Rotational levels of ³⁹K³¹P up to J = 80

For the ³Σ⁻ state of ³⁹K³¹P, with electron spin ignored, let ρ = r/(3.056 Å) > 0 be the scaled bond length and z = 1 − 1/ρ. At rotational quantum number J, in cm⁻¹,

H_J = 0.1046(−d²/dρ² + J(J + 1)/ρ²) + V, V = 109800z² − 129000z³ − 95000z⁴ − 82000z⁵ + 2800000z⁶.

The constant B = 0.1046 belongs to the reduced mass 17.256 u. V was fitted to CCSD(T)/def2-TZVPP energies from 2.72 to 3.61 Å (rms error 0.7 cm⁻¹ about its unrounded minimum) and made to keep a single well outside that range; the rounded numbers define H_J.

Bound the lowest eigenvalue E(J) for J ≤ 80, and the rotational constant B₀ = 0.1046⟨1/ρ²⟩ of the J = 0 state. All claims are about this model, not about experiment.

Bounds, including the coefficients of linear ones, the range of B₀'s percentage change and any figure marked "at least", are rounded outwards (lower ones down, upper ones up). Gaps and percentages come from the printed numbers.

By Sturm's theorem V ≥ 81190z² for all z < 1. The right side is Kratzer's potential, 81190/ρ² − 162380/ρ + 81190. Its 1/ρ² term joins the centrifugal one, leaving a Coulomb problem at any J. With g = 81190/0.1046 = 776195.029 and n = ½ + √(g + (J + ½)²),

E(J) ≥ 81190·(1 − g/n²).

At J = 0, n = 881.519454 and E ≥ 92.1; at J = 80, n = 885.189368 and E ≥ 763.1. The curve 81000z², also under V and with its own g = 774378.585, gives a lower bound β on the next level when n is raised by 1.

Trial functions ρ^p exp(−bρ) have rational moments. For J = 0 take p = 1021.9 and b = 1020, so that (2043.8 − k)⟨zᵏ⁺¹⟩ = (3.8 − 2k)⟨zᵏ⟩ + k⟨zᵏ⁻¹⟩ and ⟨z⟩ = 0.00186, ⟨z²⟩ = 0.000491162, ⟨z³⟩ = 1.773×10⁻⁶, ⟨z⁴⟩ = 7.20×10⁻⁷, ⟨z⁵⟩ = 1.99×10⁻⁹ and ⟨z⁶⟩ = 1.76×10⁻⁹. The kinetic energy is 0.1046·1020²/2042.8 = 53.2729 and ⟨V⟩ = 53.9296 − 0.2287 − 0.0684 − 0.0002 + 0.0049. The sum ε, rounded up below, is an upper bound, and with the variance σ² Temple's lower bound is ε − σ²/(β − ε).

J | Kratzer's bound | p | b | ε | σ² | β | Temple's bound
0 | 92.1 | 1021.9 | 1020 | 106.911 | 11.8 | 275.4 | 106.839
20 | 135.9 | 1022.3 | 1020 | 150.685 | 11.8 | 319.1 | 150.614
40 | 262.9 | 1020.5 | 1017 | 277.638 | 11.8 | 445.7 | 277.567
60 | 472.4 | 1018.45 | 1013 | 487.186 | 11.8 | 654.5 | 487.114
80 | 763.1 | 1014.2 | 1006 | 778.356 | 12.0 | 944.2 | 778.283

At J = 80 the gap between the bounds, relative to the rotational energy 671.4, is 2.3% with Kratzer's curve (200 ms) and 0.011% with Temple's (60 ms, given β). Mixing in the powers ρ^(p−2) to ρ^(p+2) gives [778.336471, 778.336507], or 5.4×10⁻⁶% (5 ms, given β, p and b), and with ρ^(p−4) to ρ^(p+4) the gap is 1.5×10⁻⁷% (10 ms). Those nine functions give 106.891775 ≤ E(0) ≤ 106.891776, 150.665911 ≤ E(20) ≤ 150.665912, 277.619418 ≤ E(40) ≤ 277.619419, 487.166673 ≤ E(60) ≤ 487.166674 and 778.336501 ≤ E(80) ≤ 778.336502.

H_J is linear in λ = J(J + 1), so E is a minimum of linear functions and concave in λ. It lies above the chord from λ = 0 to 6480, and below the line given by the J = 0 trial function, whose ⟨1/ρ²⟩ is 2040²/(2043.8·2042.8). For all 81 values of J at once,

106.891 + 0.103618λ ≤ E(J) ≤ 106.911 + 0.104263λ.

At J = 40 (λ = 1640) this reads 276.82452 ≤ E ≤ 277.90232. The chord loses 0.79 there, against 15 for Kratzer's curve.

B₀ is the slope at λ = 0, so it lies between the slopes of the chords on either side. The operator is just as well defined for the unphysical λ = ±¼. Thirteen functions give E ≥ 106.8657086581 at λ = −¼, E ≤ 106.8917751870 at 0 and E ≥ 106.9178417032 at ¼, so 0.104266064 ≤ B₀ ≤ 0.104266116. Zero-point motion thus changes the rotational constant of ³⁹K³¹P by −0.3193% to −0.3192%. Dunham's first-order estimate, with ω = 2√(0.1046·109800) and a₁ = −129000/109800 − 2, is B + 3B²(1 + a₁)/ω = 0.104266942, too high by at least 8.2×10⁻⁷.

Concavity also makes the rigid rotor E(0) + B₀λ an upper bound. Its certified excess, beside the usual centrifugal estimate (0.1046²/109800)λ², is:

J | excess | estimate
20 | [0.017609, 0.017634] | 0.0175776
40 | [0.268700, 0.268789] | 0.268009
60 | [1.33889, 1.33909] | 1.33482
80 | [4.19936, 4.19971] | 4.1842

At J = 80 the estimate is too low by at least 0.015.

Gaps and ratios use the printed bounds unless stated. Intermediate decimals and uncertified values are each rounded from full precision.